Lowest level of a polyomino of 14 squares with free and attractive walls

· A B C ·
D E F G ·
H I J K L
M N · · ·

In the union of these 14 unit squares, a particle has the energy ∫|∇ψ|² + ∮αψ², so that ∂ψ/∂n + αψ = 0 on the boundary. Here α = −0.5 along the top of ABC and the right of L; and α = 0 (free, or Neumann) on every other wall. Bound the lowest eigenvalue λ, in the continuum. Then bound the probabilities of some well-occupied squares.

Bounds, including those on probabilities, are rounded outwards (lower ones down, upper ones up). Gaps and the probabilities' ranges come from the printed bounds.

A constant ψ gives λ ≤ (−0.5×4)/14 = −1/7. Along a straight run of squares, the energy per unit probability is at least the lowest level of an interval with the same length and end coefficients.

direction | runs | length | α at the ends | level ≥
along x | ABC | 3 | 0, 0 | 0
along x | DEFG | 4 | 0, 0 | 0
along x | HIJKL | 5 | −0.5, 0 | −0.2565
along x | MN | 2 | 0, 0 | 0
along y | AEIN | 4 | −0.5, 0 | −0.2667
along y | BFJ, CGK | 3 | −0.5, 0 | −0.2923
along y | DHM | 3 | 0, 0 | 0
along y | L | 1 | 0, 0 | 0

No square's two runs are cheaper than J's, so slicing gives λ ≥ −0.5488.

From above, try a piecewise bilinear ψ with these corner values:

 · 17 17 18 19  ·
 6  9 11 12 12  ·
 6  6  7  9 11 19
 5  5  6  8 12 19
 4  4  4  ·  ·  ·

Summed over A to N, ∫|∇ψ|² = (304 + 222 + 256 + 36 + 88 + 88 + 34 + 6 + 12 + 30 + 58 + 340 + 6 + 16)/6 = 748/3 and ∫ψ² = (6712 + 7680 + 8500 + 1656 + 2494 + 3466 + 4372 + 1092 + 1302 + 2040 + 3628 + 8542 + 732 + 820)/36 = 13259/9. The integral of ψ² is 3896/3 where α = −0.5. So λ ≤ −3600/13259 ≤ −0.2715.

Hersch's method gives each shared edge its own number p, and adds p∫ψ² over that edge to the energy on one side and −p∫ψ² on the other, which changes nothing in total. Each square then separates into intervals with these Robin coefficients at their ends (α at walls), and λ is at least the lowest square's level. The table gives each interval's two coefficients and its ground state, with rounded constants and coordinates measured within the square, and adds up the exact levels, each rounded down.

square | x ends: ground state | y ends: ground state | level ≥
A | (0, −0.079): cosh(0.285x) | (0.578, −0.5): sinh(0.454y + 1.1) | −0.0812 − 0.2058 = −0.2870
B | (0.079, −0.053): cos(0.147x − 0.49) | (0.402, −0.5): cosh(0.556y + 0.91) | 0.0216 − 0.3089 = −0.2873
C | (0.053, 0): cos(0.228(1−x)) | (0.355, −0.5): cosh(0.582y + 0.71) | 0.0520 − 0.3386 = −0.2866
D | (0, −0.449): cosh(0.725x) | (0.26, 0): cos(0.489(1−y)) | −0.5250 + 0.2389 = −0.2861
E | (0.449, −0.142): cos(0.469x − 0.76) | (0.282, −0.578): cosh(0.712y + 0.42) | 0.2203 − 0.5075 = −0.2872
F | (0.142, −0.141): sinh(0.138x + 2.1) | (0.248, −0.402): cosh(0.517y + 0.52) | −0.0191 − 0.2672 = −0.2863
G | (0.141, 0): cos(0.367(1−x)) | (−0.022, −0.355): cosh(0.649y − 0.034) | 0.1346 − 0.4207 = −0.2861
H | (0, −0.151): cosh(0.399x) | (0.183, −0.26): cosh(0.358y + 0.57) | −0.1590 − 0.1279 = −0.2869
I | (0.151, −0.331): cosh(0.494x + 0.32) | (0.333, −0.282): sinh(0.205y + 0.72) | −0.2445 − 0.0422 = −0.2867
J | (0.331, −0.262): sinh(0.132x + 0.42) | (0, −0.248): cosh(0.520y) | −0.0174 − 0.2700 = −0.2874
K | (0.262, −0.438): cosh(0.555x + 0.51) | (0, 0.022): cos(0.148y) | −0.3085 + 0.0218 = −0.2867
L | (0.438, −0.5): cosh(0.536x + 1.2) | (0, 0): 1 | −0.2869
M | (0, −0.089): cosh(0.303x) | (0, −0.183): cosh(0.441y) | −0.0918 − 0.1948 = −0.2866
N | (0.089, 0): cos(0.294(1−x)) | (0, −0.333): cosh(0.611y) | 0.0864 − 0.3735 = −0.2871

Hence λ ≥ −0.2874, set by J. Subdividing tightens this. Each row below uses the optimal p on its grid for the lower bound, and Rayleigh–Ritz with piecewise biquadratic functions for the upper one. Graded parts grow as 1:3:5:… from both ends.

parts per side | numbers p | functions | lower | upper | gap/(−upper) | time
1 | 19 | 75 | −0.2868 | −0.2826 | 1.5% | 10 ms
2 equal | 94 | 261 | −0.2848 | −0.2830 | 0.64% | 20 ms
4 graded | 412 | 969 | −0.28378 | −0.28328 | 0.18% | 50 ms
8 graded | 1720 | 3729 | −0.28346 | −0.28332 | 0.049% | 0.2 s
16 graded | 7024 | 14625 | −0.283366 | −0.283332 | 0.012% | 0.8 s

Add a potential ±v where the ground state has probability P. As a trial state it gives λ(±v) ≤ λ ± vP, so with λ ≤ −0.283332, Hersch's lower bounds on λ(+v) and λ(−v) confine P.

place | v | λ(+v) ≥ | λ(−v) ≥ | proved range of P | best trial state
L | 0.01 | −0.281766 | −0.285072 | 15.6% to 17.4% | 16.5%
C | 0.02 | −0.280140 | −0.286716 | 15.9% to 17.0% | 16.4%
B | 0.02 | −0.280468 | −0.286357 | 14.3% to 15.2% | 14.7%
A | 0.02 | −0.280891 | −0.285952 | 12.2% to 13.1% | 12.6%